Bounds on BeLiH⁶⁺ (isosceles triangle with apex angle 90°, R = 1 bohr) carried over from other molecules

Two electrons move in the continuum around fixed nuclei: Be and H are each a distance R from Li, at an angle of 90°, where R = 1. In atomic units Ĥ = h₁ + h₂ + 1/r₁₂, with h = −∇²/2 − 4/r_Be − 3/r_Li − 1/r_H. Energies omit the nuclear repulsion, 3/1 + 12/1 + 4/1.4142 ≈ 17.828. The point group is Cs, with Be at (0.52, 0, 0), Li at (−0.45, −0.24, 0) and H at (−0.70, 0.73, 0). How well do certified results for other charges and sizes bound the energy E of its lowest singlet and triplet, with no new integral?

Bounds are rounded outwards (lower ones down, upper ones up), with L/κ and its weighted sum rounded down and the cost of missing charge up. Percentages come from the printed numbers.

Let another molecule have the certified lower bound L, and fit on some of these centres when enlarged κ times. Scaling gives κT − ΣZ/r + 1/r₁₂ ≥ L/κ with its charges Z, where T is the kinetic energy. From a library of solved molecules of comparable charge and size, a linear program picks some, with weights w that use no more repulsion than Ĥ has (Σw ≤ 1), and leave a share t = 1 − Σwκ ≥ 0 of T. If charges totalling z are missing once w is rounded down, they and tT are bounded like a hydrogenic atom, which costs z²/t for singlets and 5z²/(8t) for triplets. Then E is at least Σ wL/κ less that cost. Each row names a molecule, its charges and the centres that it is put on, and κ is the first two centres' distance here over that in the molecule (rounded up if irrational).

singlets of diatomics | L | κ | Z at Be | Z at Li | Z at H | L/κ | w
Li₂⁴⁺ (3, 3) on Be, Li | −13.512 | 1/1.25 = 0.8 | 3 | 3 | 0 | −16.890 | 0.05
Be₂⁶⁺ (4, 4) on Be, H | −20.757 | 1.414214/1.5 ≈ 0.94281 | 4 | 0 | 4 | −22.017 | 0.187
Be₂⁶⁺ (4, 4) on Be, Li | −23.854 | 1/1 = 1 | 4 | 4 | 0 | −23.854 | 0.712
B₂⁸⁺ (5, 5) on Be, H | −34.558 | 1.414214/1 ≈ 1.41422 | 5 | 0 | 5 | −24.437 | 0.05
weighted sum |  | 0.99901647 | 3.996 | 2.998 | 0.998 | −23.1676 | 0.999

With z = 0.004 + 0.002 + 0.002 and t = 0.00098353, E ≥ −23.1676 − 0.0651 = −23.2327.

singlets of up to three centres | L | κ | Z at Be | Z at Li | Z at H | L/κ | w
LiHeH⁴⁺ (3, 2, 1) on Be, Li, H | −12.000 | 1/1.25 = 0.8 | 3 | 2 | 1 | −15.000 | 0.375
LiHe₂⁵⁺ (3, 2, 2) on Be, Li, H | −10.801 | 1/2 = 0.5 | 3 | 2 | 2 | −21.602 | 0.281
Be₂Li⁹⁺ (4, 3, 4) on Be, Li, H | −25.028 | 1/1.25 = 0.8 | 4 | 3 | 4 | −31.285 | 0.015
CB⁹⁺ (6, 5) on Be, Li | −51.191 | 1/0.6 = 5/3 | 6 | 5 | 0 | −30.715 | 0.328
weighted sum |  | 1199/1200 | 3.996 | 2.997 | 0.997 | −22.2390 | 0.999

With z = 0.004 + 0.003 + 0.003 and t = 1/1200, E ≥ −22.2390 − 0.1200 = −22.3590. From above, the library's best singlet trial function for this shape, that of LiHeH⁴⁺ (3, 2, 1) on Be, Li, H, with κ = 0.8, has T ≤ 6.755, 1/r₁₂ ≤ 1.363 and Σ1/r ≥ 4.818 at Be, 2.188 at Li and 1.283 at H, so E ≤ 6.755/0.8² + (1.363 − 4·4.818 − 3·2.188 − 1.283)/0.8 ≤ −21.640.

triplets of diatomics | L | κ | Z at Be | Z at Li | Z at H | L/κ | w
Li₂⁴⁺ (3, 3) on Be, Li | −12.860 | 1/1.25 = 0.8 | 3 | 3 | 0 | −16.075 | 0.05
Be₂⁶⁺ (4, 4) on Be, H | −20.686 | 1.414214/1.5 ≈ 0.94281 | 4 | 0 | 4 | −21.941 | 0.187
Be₂⁶⁺ (4, 4) on Be, Li | −22.842 | 1/1 = 1 | 4 | 4 | 0 | −22.842 | 0.712
B₂⁸⁺ (5, 5) on Be, H | −34.001 | 1.414214/1 ≈ 1.41422 | 5 | 0 | 5 | −24.043 | 0.05
weighted sum |  | 0.99901647 | 3.996 | 2.998 | 0.998 | −22.3724 | 0.999

With z = 0.004 + 0.002 + 0.002 and t = 0.00098353, E ≥ −22.3724 − 0.0407 = −22.4131.

triplets of up to three centres | L | κ | Z at Be | Z at Li | Z at H | L/κ | w
Li₃⁷⁺ (3, 3, 3) on Be, Li, H | −16.009 | 1/1.5 = 2/3 | 3 | 3 | 3 | −24.014 | 1/6
Be₂Li⁹⁺ (4, 4, 3) on Be, Li, H | −30.869 | 1/0.8 = 1.25 | 4 | 4 | 3 | −24.696 | 1/12
BLiH⁷⁺ (5, 3, 1) on Be, Li, H | −27.228 | 1/0.8 = 1.25 | 5 | 3 | 1 | −21.783 | 0.25
LiHe³⁺ (3, 2) on Be, Li | −9.062 | 1/1.5 = 2/3 | 3 | 2 | 0 | −13.593 | 13/36
CB⁹⁺ (6, 5) on Be, Li | −46.157 | 1/0.6 = 5/3 | 6 | 5 | 0 | −27.695 | 5/36
weighted sum |  | 1 | 4 | 3 | 1 | −20.2612 | 1

No charge is missing, so E ≥ −20.2612. From above, the library's best triplet trial function for this shape, that of BLiH⁷⁺ (5, 3, 1) on Be, Li, H, with κ = 1.25, has T ≤ 19.600, 1/r₁₂ ≤ 1.221 and Σ1/r ≥ 6.424 at Be, 4.572 at Li and 2.208 at H, so E ≤ 19.600/1.25² + (1.221 − 4·6.424 − 3·4.572 − 2.208)/1.25 ≤ −19.775.

Solving this system directly shows the losses. In brackets is each bound's distance from the direct upper bound, relative to the ionization energy (the ion's ground energy, from a separate trial function, less this level's upper bound: −11.909 + 21.755 = 9.846 for ¹A′, −11.909 + 19.927 = 8.018 for ³A′):

spin | direct enclosure | direct, without electron repulsion | carried lower bounds | carried upper bound
singlet | [−21.755820, −21.755676] | −23.826 (21%) | −23.2327 (15%), −22.3590 (6.1%) | −21.640 (1.2%)
triplet | [−19.927220, −19.927101] | −20.940 (13%) | −22.4131 (31%), −20.2612 (4.2%) | −19.775 (1.9%)

The carried bounds alone put the triplet at least 1.3788 above the singlet.